Testing the textbook uncertainty estimate for a three-term power-law potential in three dimensions

A particle in three dimensions has H = −∇² + V with V = 9r³ − 9r² − 16/r (ħ²/2m = 1). E₀ is its lowest energy with angular momentum ℓ = 1. The kinetic energy here is at least (25/4)/⟨r²⟩. Let C be the minimum over s > 0 of F = 25/(4s²) + V(s). Prove or refute the claim E₀ ≥ C.

Bounds, including those on C, are rounded outwards (lower ones down, upper ones up). Gaps and percentages come from the rounded numbers as printed.

Writing ψ = rYf(r), with Y a spherical harmonic, makes f a radial function in 5 dimensions, with ∇²f = f″ + 4f′/r and weight r⁴.

Jensen's inequality would settle it if V were convex in r², but −16/r is concave in it. Here F = 9s³ − 9s² − 16/s + 25/(4s²), and
  s²(F + 58/5) = 9s⁵ − 9s⁴ + 58s²/5 − 16s + 25/4 = s²(s − 2/3)²(9s + 3) + (154/15)(s − 60/77)² + 5/308 ≥ 0
while F(3/4) = 243/64 − 81/16 − 64/3 + 100/9 = −6617/576 < −11.48. So C is at most that, and at least −58/5 = −11.6.

The state f = e^(−ar) has ⟨rⁿ⁺¹⟩/⟨rⁿ⟩ = (n + 5)/(2a), and kinetic energy a². So ⟨H⟩ = a² + 945/(4a³) − 135/(2a²) − 8a, which has a minimum near a = 4.22, and a = 4 gives E₀ ≤ 16 + 945/256 − 135/32 − 32 = −4231/256 < −16.52. That is less than C, so the claim is false.

A valid lower bound. For real W(r), integrating ‖f′ + Wf‖² by parts gives H = A†A + U, with A = d/dr + W and U = V + div W − W², where div W = W′ + 4W/r (it is enough to treat f that vanish near r = 0). As A†A ≥ 0, E₀ ≥ inf U, and a number lies under U if the difference can be written with no negative term. With W = kr + b + a/r, U = 9r³ − (k² + 9)r² − 2bkr − 2ak − b² + 5k + (−2ab + 4b − 16)/r + (3a − a²)/r², and inf U is largest near a = 0.0942, b = 3.50 and k = 0.622. For W = 5r/8 + 7/2 + 3/(32r),
  div W = 25/8 + 14/r + 9/(32r²) and W² = 25r²/64 + 35r/8 + 1583/128 + 21/(32r) + 9/(1024r²)
  U = 9r³ − 601r²/64 − 35r/8 − 1183/128 − 85/(32r) + 279/(1024r²)
  r²(U + 137/8) = 9r⁵ − 601r⁴/64 − 35r³/8 + 1009r²/128 − 85r/32 + 279/1024 = (r − 3/4)²[(r − 1/4)²(9r + 1621/216) + (r − 13/108)² + 79/93312] + 181r⁴/1728 ≥ 0
so E₀ ≥ −137/8 > −17.13.

So −17.13 ≤ E₀ ≤ −16.52, a gap of 3.5% of the kinetic energy (17.2). Numerically (uncertified) E₀ ≈ −16.710. On the same scale the lower bound misses it by 2.4%, and the upper by 1.1%. C ≈ −11.490 lies above the numerical E₀ by 30% of that scale.